H₂⁺ in a hard spheroid

Let r₁ and r₂ be the distances from z = −1 and z = 1 on the axis. An electron is kept to r₁ + r₂ < 6, with ψ = 0 on the boundary and H = −½∇² − 1/r₁ − 1/r₂, in atomic units. Enclose E, the lowest level with L_z = 2, in the 3D continuum.

Bounds are rounded outwards (lower ones down, upper ones up), as are the least and greatest ratios before they are added. Gaps come from the printed numbers.

Removing the wall and merging the charges gives E ≥ −2/9.

With ξ, η = (r₁ ± r₂)/2 and ψ = (x + iy)² f(ξ)g(η), 2r₁r₂(H − ε)ψ/ψ = α(ξ) + β(η), where
  αf = (1 − ξ²)f″ − 6ξf′ − (2εξ² + 4ξ)f,
  βg = (η² − 1)g″ + 6ηg′ + 2εη²g.
For positive f and g that vanish at the wall, min α + min β ≥ 0 proves E ≥ ε, and max α + max β ≤ 0 proves E ≤ ε, since (H − ε)ψ/ψ then has one sign (Barta). Put ξ = 1 + 2t in f and η = 1 − 2t in g, with derivatives in t from now on. When a quotient's numerator and denominator are expanded in t^j(1 − t)^(n − j), it is a weighted mean of the ratios of their coefficients.

At ε = 0.99:
  αf = −(t + t²)f″ − (3 + 6t)f′ − (5.98 + 15.92t + 7.92t²)f, and a finite α needs f″(1) = −(9/2)f′(1),
  f = (1 − t)(36 − 33t − 3t² + 11t³ − 3t⁴) = 36 − 69t + 30t² + 14t³ − 14t⁴ + 3t⁵,
  α = (−8.28 + 5.22t + 9.18t² − 5.66t³ + 16.58t⁴ − 39.36t⁵ + 23.76t⁶)/(36 − 33t − 3t² + 11t³ − 3t⁴),
  with ratios −8.28/36 ≈ −0.2300, −44.46/183 ≈ −0.2430, −88.92/372 ≈ −0.2390, −82.34/389 ≈ −0.2117, −17.32/222 ≈ −0.0780, −10.04/66 ≈ −0.1521, 1.44/8 ≈ 0.1800.
  βg = −(t − t²)g″ − (3 − 6t)g′ + (1.98 − 7.92t + 7.92t²)g,
  g = 7 + 4t − 3t² − 2t³ + t⁴,
  β = (1.86 + 0.48t + 5.82t² − 20.52t³ + 30.06t⁴ − 23.76t⁵ + 7.92t⁶)/(7 + 4t − 3t² − 2t³ + t⁴),
  with ratios 1.86/7 ≈ 0.2657, 11.64/46 ≈ 0.2530, 36.12/122 ≈ 0.2961, 44.76/166 ≈ 0.2696, 36.12/122 ≈ 0.2961, 11.64/46 ≈ 0.2530, 1.86/7 ≈ 0.2657.
Since −0.243 + 0.253 > 0, E ≥ 0.99.

At ε = 1.03:
  αf = −(t + t²)f″ − (3 + 6t)f′ − (6.06 + 16.24t + 8.24t²)f,
  f = (1 − t)(18 − 16t − 3t² + 7t³ − 2t⁴) = 18 − 34t + 13t² + 10t³ − 9t⁴ + 2t⁵,
  α = (−7.08 + 6.64t − 0.3t² − 15.86t³ + 23.16t⁴ − 25.2t⁵ + 16.48t⁶)/(18 − 16t − 3t² + 7t³ − 2t⁴),
  with ratios −7.08/18 ≈ −0.393, −35.84/92 ≈ −0.390, −73.3/187 ≈ −0.392, −92.26/195 ≈ −0.473, −66.02/111 ≈ −0.595, −36.94/33 ≈ −1.119, −2.16/4 ≈ −0.540.
  βg = −(t − t²)g″ − (3 − 6t)g′ + (2.06 − 8.24t + 8.24t²)g,
  g = 5 + 3t − 2t² − 2t³ + t⁴,
  β = (1.3 − 1.02t + 14.36t² − 34.92t³ + 38.06t⁴ − 24.72t⁵ + 8.24t⁶)/(5 + 3t − 2t² − 2t³ + t⁴),
  with ratios 1.3/5 ≈ 0.260, 6.78/33 ≈ 0.205, 28.76/88 ≈ 0.327, 38.32/120 ≈ 0.319, 28.76/88 ≈ 0.327, 6.78/33 ≈ 0.205, 1.3/5 ≈ 0.260.
Since −0.38 + 0.33 < 0, E ≤ 1.03.

Polynomials fitted to flatten α and β do better, and are checked exactly. Numerical solutions guide the fits and each ε. The ranges are taken at ε ≈ E, and gaps are relative to the rise 1.22 above the free level for charge 2. Degree 3 gave no enclosure.
degree | range of α | range of β | lower | upper | relative gap | seconds
2 | 19 | 0.075 | 0.5 | 3.7 | 2.6 | 0.2
4 | 0.57 | 9.8e-4 | 0.964 | 1.053 | 0.073 | 0.2
6 | 0.0034 | 7.4e-6 | 1.00101 | 1.00150 | 4.0e-4 | 0.1
8 | 1.5e-4 | 3.5e-8 | 1.001238 | 1.001260 | 1.8e-5 | 0.1
11 | 1.1e-6 | 1.2e-10 | 1.00124881 | 1.00124897 | 1.3e-7 | 0.2
15 | 1.8e-9 | 1.8e-15 | 1.00124888868 | 1.00124888894 | 2.1e-10 | 0.2
α and β approach the separation constants −0.2786 and 0.2786 (uncertified).

Varying the wall's ξ:
wall's ξ | lower | upper
2.4 | 2.148780 | 2.148781
3 | 1.001248 | 1.001249
3.8 | 0.374576 | 0.374577
4.6 | 0.100993 | 0.100995